Exact dimer ground states of a spin-(2, 2, ½, ½) chain with two dimers per cell

Each cell n ∈ ℤ has spins aₙ, bₙ, cₙ and dₙ of lengths 2, 2, ½ and ½ (ħ = 1), in that order. With Tₙ = aₙ + bₙ and Uₙ = cₙ + dₙ,

H = D + λV, D = Σₙ [0.5 Tₙ² + 0.5 Uₙ²], V = Σₙ [cₙ·Tₙ + aₙ·Uₙ + bₙ₊₁·Uₙ].

Singlets on these dimers have energy 0. Bracket the range −λ₋ ≤ λ ≤ λ₊ in which no state is lower.

Bounds are rounded outwards (lower ones down, upper ones up), but values after ≈ are rounded to the nearest. Percentages come from the printed bounds.

If C is a spin, or a sum of spins, outside a dimer of total spin T, and has length at most ℓ, then −r T²/2 ≤ C·T ≤ ℓ T²/2, with r = 1 for ℓ = ½ and ℓ + 1 otherwise, the triplet being the worst case. H ≥ 0 as long as each dimer's term in D pays for its terms in λV.

For λ > 0, the terms of V, grouped by dimer, obey cₙ·Tₙ ≥ −Tₙ²/2 and (aₙ + bₙ₊₁)·Uₙ ≥ −5 Uₙ²/2, so λ₊ ≥ 1/5.

Any state with ⟨λV⟩ < 0 wins once |λ| > ⟨D⟩/|⟨V⟩|. Trial states that gained little or nothing are left out. As a product state that repeats every two cells, couple b₁ + c₁ (spin 5/2) with a₁ to total spin ½, pointing up, so that ⟨a₁·b₁⟩ = −28/5, ⟨a₁·c₁⟩ = −7/5, ⟨bᶻ₁⟩ = 14/15, ⟨cᶻ₁⟩ = 7/30 and ⟨aᶻ₁⟩ = −2/3; likewise b₂ + c₂ with a₂, pointing down; point d₁ up and d₂ down. Per cell this has ⟨D⟩ = 19/15 and ⟨V⟩ = −634/225, so λ₊ ≤ 285/634 ≈ 0.4495. The best state of a finite run, with singlets elsewhere, gives λ₊ ≤ 0.3857 on a₁…b₂ (total spin 1) and 0.3793 on a₁…d₂ (1). Matrix-product states of bond dimension χ give λ₊ ≤ 1.6152/4.4599 ≤ 0.3622 (χ = 4), 1.4456/4.4434 ≤ 0.3254 (χ = 8), 1.4299/4.4195 ≤ 0.3236 (χ = 16) and 1.4264/4.4207 ≤ 0.3227 (χ = 32). Sharing each term among its copies in a cluster, equally or optimally, gives these lower bounds on λ₊:

best cluster tried of each length | equal shares | optimized | short of 0.3227 by | time
a₁…b₂ | 0.302 | 0.304 | 5.8% | 0.1 s
a₁…c₂ | 0.306 | 0.306 | 5.2% | 0.4 s
a₁…d₂ | 0.255 | 0.306 | 5.2% | 3 s

So 0.306 ≤ λ₊ ≤ 0.3227. The lower bound comes from the row a₁…c₂, and the upper from the state with χ = 32, by separate certificates that are not printed.

For λ < 0, the terms of −V, grouped by dimer, obey −cₙ·Tₙ ≥ −(1/2) Tₙ²/2 and −(aₙ + bₙ₊₁)·Uₙ ≥ −4 Uₙ²/2, so λ₋ ≥ 1/4.

As a product state that repeats every two cells, couple a₁ + d₁ (spin 5/2) with b₁ to total spin ½, pointing up, so that ⟨a₁·b₁⟩ = −28/5, ⟨b₁·d₁⟩ = −7/5, ⟨aᶻ₁⟩ = 14/15, ⟨dᶻ₁⟩ = 7/30 and ⟨bᶻ₁⟩ = −2/3; likewise a₂ + d₂ with b₂, pointing down; point c₁ up and c₂ down. Per cell this has ⟨D⟩ = 19/15 and ⟨V⟩ = 94/45, so λ₋ ≤ 57/94 ≈ 0.6064. Finite runs give λ₋ ≤ 0.4748 on a₁…b₂ (total spin 1) and 0.4683 on a₁…d₂ (1). Matrix-product states give λ₋ ≤ 1.4991/3.4148 ≤ 0.4391 (χ = 4), 1.3786/3.2736 ≤ 0.4212 (χ = 8), 1.3171/3.1683 ≤ 0.4158 (χ = 16) and 1.3038/3.1450 ≤ 0.4146 (χ = 32). Clusters give these lower bounds on λ₋:

best cluster tried of each length | equal shares | optimized | short of 0.4146 by | time
a₁…b₂ | 0.387 | 0.388 | 6.4% | 0.1 s
d₁…b₃ | 0.387 | 0.388 | 6.4% | 0.4 s
a₁…d₂ | 0.305 | 0.3949 | 4.8% | 3 s

So 0.3949 ≤ λ₋ ≤ 0.4146. The lower bound comes from the row a₁…d₂, and the upper from the state with χ = 32, by separate certificates that are not printed.